The transverse-field Ising model on a ring of 10 with one edge capped, at Γ = 1

With Pauli matrices on 11 sites, H = C − Γ Σ Xᵢ and C = Σ J ZᵢZⱼ over 12 bonds:
J = 2 on 5–6, 7–8
J = 1 on 1–2, 3–4, 6–7, 9–10
J = −1 on 1–10, 1–11, 2–3, 2–11, 4–5, 8–9
Bound the lowest energy E₀.

Bounds are rounded outwards (lower ones down, upper ones up), and the values g(b) are rounded down before they are summed. Errors come from the printed bounds.

C is least, −12, in 4 configurations, such as {2,3,6,8,9} down, which frustrates 2–11. So −12 − 11×1 = −23 ≤ E₀ ≤ −12. Give each site half of its bonds' energy, of size at most ½Σ|J|. Xᵢ anticommutes with that, so E₀ ≥ −5×√(1² + 1²) − 6×√(1² + 1.5²) ≥ −17.888.

No off-diagonal element is positive, so E₀ ≥ min Hψ/ψ over configurations, for any ψ > 0 (Barta). Take ψ = r^(C/2) with r = 0.671. If flipping site i raises C by 2bᵢ, then Hψ/ψ = Σ g(bᵢ) with g(b) = −b/2 − 0.671ᵇ, which is at least −1.803 at b = 3, −1.451 at 2, −1.171 at 1, −1 at 0, −0.991 at −1, −1.222 at −2, −1.811 at −3. The worst configuration at each value of C:
C | configurations | down spins of the worst | Hψ/ψ
−12 | 4 | {2,3,6,8,9} | 5g(3) + 4g(2) + g(1) + g(0) ≥ −16.99
−10 | 14 | {3,6,8,9} | 4g(3) + 4g(2) + g(1) + g(0) + g(−1) ≥ −16.178
−8 | 88 | {1,4,5,7} | 5g(3) + 2g(2) + 2g(0) + g(−1) + g(−2) ≥ −16.13
−6 | 140 | {1,2,3,6,8,9} | 4g(3) + 3g(2) + g(0) + g(−1) + g(−2) + g(−3) ≥ −16.589
−4 | 232 | {4,5,9} | g(3) + 4g(2) + 3g(1) + g(0) + 2g(−3) ≥ −15.742
−2 | 406 | {1,2,4,5,7} | 4g(3) + g(2) + 2g(0) + 2g(−2) + 2g(−3) ≥ −16.729
0 | 336 | {2,3,9} | g(3) + 3g(2) + g(1) + 2g(0) + g(−1) + 3g(−3) ≥ −15.751
2 | 296 | {1,2,5,7} | 3g(3) + g(1) + g(0) + 4g(−2) + 2g(−3) ≥ −16.09
4 | 308 | {1,2,4,5,7,8} | 2g(3) + g(2) + g(0) + g(−1) + 3g(−2) + 3g(−3) ≥ −16.147
6 | 122 | {3,4,9} | 2g(2) + g(1) + g(0) + g(−1) + 2g(−2) + 4g(−3) ≥ −15.752
8 | 56 | {1,2,5,6,7} | g(3) + g(1) + g(0) + 4g(−2) + 4g(−3) ≥ −16.106
10 | 44 | {1,2,3,5,6,7,8} | g(2) + g(0) + g(−1) + 3g(−2) + 5g(−3) ≥ −16.163
14 | 2 | {1,2,5,6,7,8} | 5g(−2) + 6g(−3) ≥ −16.976
So Barta's bound is E₀ ≥ −16.99.

The eigenvector certifies −15.46102 ≤ E₀ ≤ −15.46101. It has mean X ≈ 0.58, and weight ≈ 0.42 on the 4 minima of C. Optimized Barta and Rayleigh bounds, with sizes counted after symmetry, and errors from that upper end relative to the 3.46101 that it gains below −12:
  log ψ ∝ C (1 parameter): −16.981 (44%) and −14.988 (14%)
  a weight per bond (7 parameters): −16.725 (37%) and −15.050 (12%)
  + ZᵢZⱼ at distance 2 (13 parameters, 0.2 s): −15.911 (13%) and −15.337 (3.6%)
  + all ZᵢZⱼ (30 parameters, 0.1 s): −15.679 (6.3%) and −15.432 (0.84%)
  + any function of each bᵢ (31 parameters, 0.1 s): −15.674 (6.2%) and −15.432 (0.84%)
Minimizing ⟨H⟩ subject only to ⟨O†O⟩ ≥ 0 needs no enumeration. It gives −15.898 (13%; 96 moments) with O spanned by 1 and single Paulis, −15.898 (13%; 179 moments) with bond ZZ too and −15.519 (1.7%; 986 moments, 0.4 s) with all bond strings.

The two simple lower bounds at other fields, each retuned, with wC shared out among the sites and the rest bounded by C's minimum:
Γ | w | anticommutation ≥ | r | Barta ≥ | E₀ ≤
0.25 | 0.35 | −13.44 | 0.424 | −12.64 | −12.39
3 | 1 | −35.94 | 0.8531 | −35.61 | −34.46
10 | 1 | −110.93 | 0.9516 | −110.85 | −110.44